Proving the ground-state spin of a dimer of σ-, π- and δ-bonded ions with six electrons as the crystal field varies

The cluster has eight orbitals and six electrons, with model parameters in eV:
- ion A: orbitals σ, π, π′ and δ at ε = 0; U = 3, J = 0.7
- ion B: orbitals σ, π, π′ and δ at ε = −1; U = 3, J = 0.7
Each atom has Σ εᵢnᵢ + U Σ nᵢ↑nᵢ↓, plus Kanamori's (U − 5J/2)nᵢnⱼ − 2J Sᵢ·Sⱼ + J(c†ᵢ↑c†ᵢ↓cⱼ↓cⱼ↑ + h.c.) for each pair of its orbitals. The hopping −t Σσ (c†ᵢσ cⱼσ + h.c.) has t = 1.6 for A(σ)–B(σ); t = 0.8 for A(π)–B(π) and A(π′)–B(π′); t = 0.2 for A(δ)–B(δ).

Let H(λ) be this Hamiltonian with λ eV added to the levels of A(π) and B(π). E(S) is the finite model's lowest energy with six electrons and total spin S. Which spin is lowest at each point of 0 ≤ λ ≤ 1.5?

Lower bounds are rounded down, intervals where the spin is proved are rounded inwards, and those that contain a crossing outwards. Percentages come from the printed intervals.

Values on a grid prove nothing in between, but each E is a minimum of functions linear in λ, and so is concave. It therefore lies above the chord through any two lower bounds, between their points, and below the straight line ⟨H(λ)⟩ of any one trial state, whose slope is that state's occupation of the raised orbitals. The lower bounds below come from verified Cholesky factorizations (the numbers of multiplets are 1176 for S = 0 and 1512 for S = 1; 3.9 s in all), and the lines from the lowest state at each point, rounded upwards.

λ | E(0) ≥ | line above E(0) | E(1) ≥ | line above E(1) | other spins ≥
0 | 0.0047 | 0.0048 + 1.9893λ | −0.1005 | −0.1004 + 1.0131λ | −0.0688
0.5 | 0.5064 | 0.4941 + 0.0248λ | 0.4024 | −0.1 + 1.0049λ | 0.4330
0.7 | 0.5103 | 0.4991 + 0.0162λ | 0.6033 | −0.0996 + 1.0043λ | 0.6335
1.5 | 0.5185 | 0.5082 + 0.007λ | 0.7239 | 0.7145 + 0.0064λ | 1.2486

The lines above E(0) from λ = 0.7 and 1.5 meet at λ ≈ 0.989, at a height of 0.5151. The nearest rival chord, under E(1), is at 0.6469 there and clears both ends too, so S = 0 on that whole interval. Between λ = 0.5 and 0.7, the chord under E(0) minus the line −0.1 + 1.0049λ above E(1) goes from 0.10395 to −0.09313, which gives S = 1 from 0.5 up to 0.60549. Between λ = 0.7 and 0.5, the chord under E(1) minus the line 0.4991 + 0.0162λ above E(0) goes from 0.09286 to −0.1048, which gives S = 0 from 0.7 down to 0.60605. The points were chosen one at a time, each near the middle of a long stretch that was still open. Using every interval's chords and the lines from its two ends, they decide this much:

point added | proved | share of the range left open
0 and 1.5 | S = 1 on (0, 0.15); S = 0 on (1.13, 1.5) | 65%
0.5 | S = 1 on (0, 0.6); S = 0 on (0.85, 1.5) | 17%
0.7 | S = 1 on (0, 0.60549); S = 0 on (0.60605, 1.5) | 0.037%

The triplet and the singlet cross somewhere in 0.60549 ≤ λ ≤ 0.60605. At λ = 0.7 their lines' slopes are 1.0043 and 0.0162, so raising λ favours the singlet.